Effective mass along ∇z from the ground state's density, in a tetragonal lattice with space group P4̄2c

In the infinite continuum, H = −∇² + (∇²√ρ)/√ρ has ground state √ρ, where

ρ = 1 + 0.3 C₁ + 0.3 C₂ + 0.6 C₃
C₁ = cos x + cos y
C₂ = cos x sin z − cos y sin z
C₃ = sin x sin y sin 2z

The coordinates are the phases of the reciprocal basis vectors, in which ∇² = ∂x² + ∂y² + 0.75∂z². For small k along ∇z the lowest band is φ|k|². Bound φ = m/m*, which is also a mean-field condensate's superfluid fraction at this density.

Bounds are rounded outwards (lower ones down, upper ones up). Percentages come from the printed numbers.

For periodic u, the state √ρ exp(iκ(z + u)) has energy κ²J, where J = ⟨ρ|∇(z + u)|²⟩ is a mean over the cell. The best u is exact to order κ², so φ = min J/0.75. Subdividing the cell proves 0.19 ≤ ρ ≤ 1.81, so φ ≥ 0.19. By Cauchy–Schwarz, any conserved current also gives a lower bound. A uniform one gives φ ≥ 1/⟨1/ρ⟩ ≥ 0.78, and straight streamlines (Leggett) the mean of each line's harmonic mean, φ ≥ 0.89. At fixed z, ρ averages to 1, so no u(z) improves on φ ≤ 1.

Any u has a residual r = ∇·ρ∇(z + u), and correcting it would lower J by exactly ⟨r (−∇·ρ∇)⁻¹ r⟩. Replacing ρ there by its extremes puts the minimum between J − R/0.19 and J − R/1.81, where R = ⟨r (−∇²)⁻¹ r⟩. These twelve waves are needed, with −∇²f = tf:

wave | t | mean square
f₁ = cos x cos z − cos y cos z | 1.75 | 1/2
f₂ = sin x sin y cos 2z | 5 | 1/8
f₃ = sin 2z | 3 | 1/2
f₄ = cos 2x cos z − cos 2y cos z | 4.75 | 1/2
f₅ = cos x cos y sin 2z | 5 | 1/8
f₆ = sin 2x sin y sin z − sin x sin 2y sin z | 5.75 | 1/4
f₇ = cos 2x sin 2z + cos 2y sin 2z | 7 | 1/2
f₈ = sin 2x sin y cos 2z + sin x sin 2y cos 2z | 8 | 1/4
f₉ = sin 2x sin y sin 3z − sin x sin 2y sin 3z | 11.75 | 1/4
f₁₀ = sin 4z | 12 | 1/2
f₁₁ = cos 2x sin 4z + cos 2y sin 4z | 16 | 1/2
f₁₂ = cos 2x cos 2y sin 4z | 20 | 1/8

∇z·∇C₁ = 0, ∇z·∇C₂ = 0.75 f₁ and ∇z·∇C₃ = 1.5 f₂. So u = 0 has r = 0.225 f₁ + 0.9 f₂ and R = 0.225²×(1/2)/1.75 + 0.9²×(1/8)/5 ≈ 0.03471, giving 0.756 ≤ φ ≤ 0.975, which gains nothing from below. Next vary u in f₁ and f₂.

−∇·(C₁∇f₁) = (11/8) f₄
−∇·(C₂∇f₁) = (3/4) f₃ − (5/2) f₅ + (7/8) f₇
−∇·(C₃∇f₁) = (5/16) f₆ + (17/16) f₉
−∇·(C₁∇f₂) = 3 f₈
−∇·(C₂∇f₂) = −(9/8) f₆ + (15/8) f₉
−∇·(C₃∇f₂) = (3/4) f₁₀ − f₁₁ + (5/4) f₁₂

With coefficients c₁ and c₂, J = 0.75 − 0.225 c₁ − 0.225 c₂ + 0.875 c₁² + 0.625 c₂². Near its minimum, u = 0.13 f₁ + 0.18 f₂ has J ≈ 0.7153 and
r = −0.0025 f₁ − 0.02925 f₃ − 0.053625 f₄ + 0.0975 f₅ + 0.036375 f₆ − 0.034125 f₇ − 0.162 f₈ − 0.184125 f₉ − 0.081 f₁₀ + 0.108 f₁₁ − 0.135 f₁₂.
Then R ≈ 0.00312 (its largest parts being 26% from f₈, 23% from f₉ and 12% from f₁₁), so 0.931 ≤ φ ≤ 0.952. The best u has the symmetry of ∇z·∇ρ, and all such waves up to a cutoff give:

symmetrized waves in u | J/0.75 ≤ | φ ≥ | φ ≤ | width/(1 − φ) | time
8 with t ≤ 5 | 0.953 | 0.935 | 0.951 | 31% | 1 ms
20 with t ≤ 10.75 | 0.952 | 0.939 | 0.951 | 23% | 1 ms
44 with t ≤ 17 | 0.9490 | 0.9468 | 0.9488 | 3.9% | 1 ms
98 with t ≤ 29 | 0.94851 | 0.94802 | 0.94846 | 0.85% | 2 ms
217 with t ≤ 51.75 | 0.948394 | 0.948328 | 0.948387 | 0.11% | 4 ms
464 with t ≤ 84 | 0.9483749 | 0.9483692 | 0.9483743 | 0.0099% | 12 ms

So 1.0544359 ≤ m*/m ≤ 1.0544417. Second order in ρ − 1 gives 1 − 0.03471/0.75, which is provably too high, by about 10% of 1 − φ. Along ∇x, φ lies in [0.9254, 0.9256], so that direction is heavier.

Changing the modulation gives:

ρ | second order | certified φ
1 + 0.15 C₁ + 0.15 C₂ + 0.3 C₃ | 0.9884 | [0.9881, 0.9882]
1 + 0.3 C₂ + 0.6 C₃ | 0.9537 | [0.9505, 0.9506]
1 + 0.3 C₁ + 0.6 C₃ | 0.9730 | [0.9703, 0.9704]
1 + 0.3 C₁ + 0.3 C₂ | 0.9807 | [0.9795, 0.9796]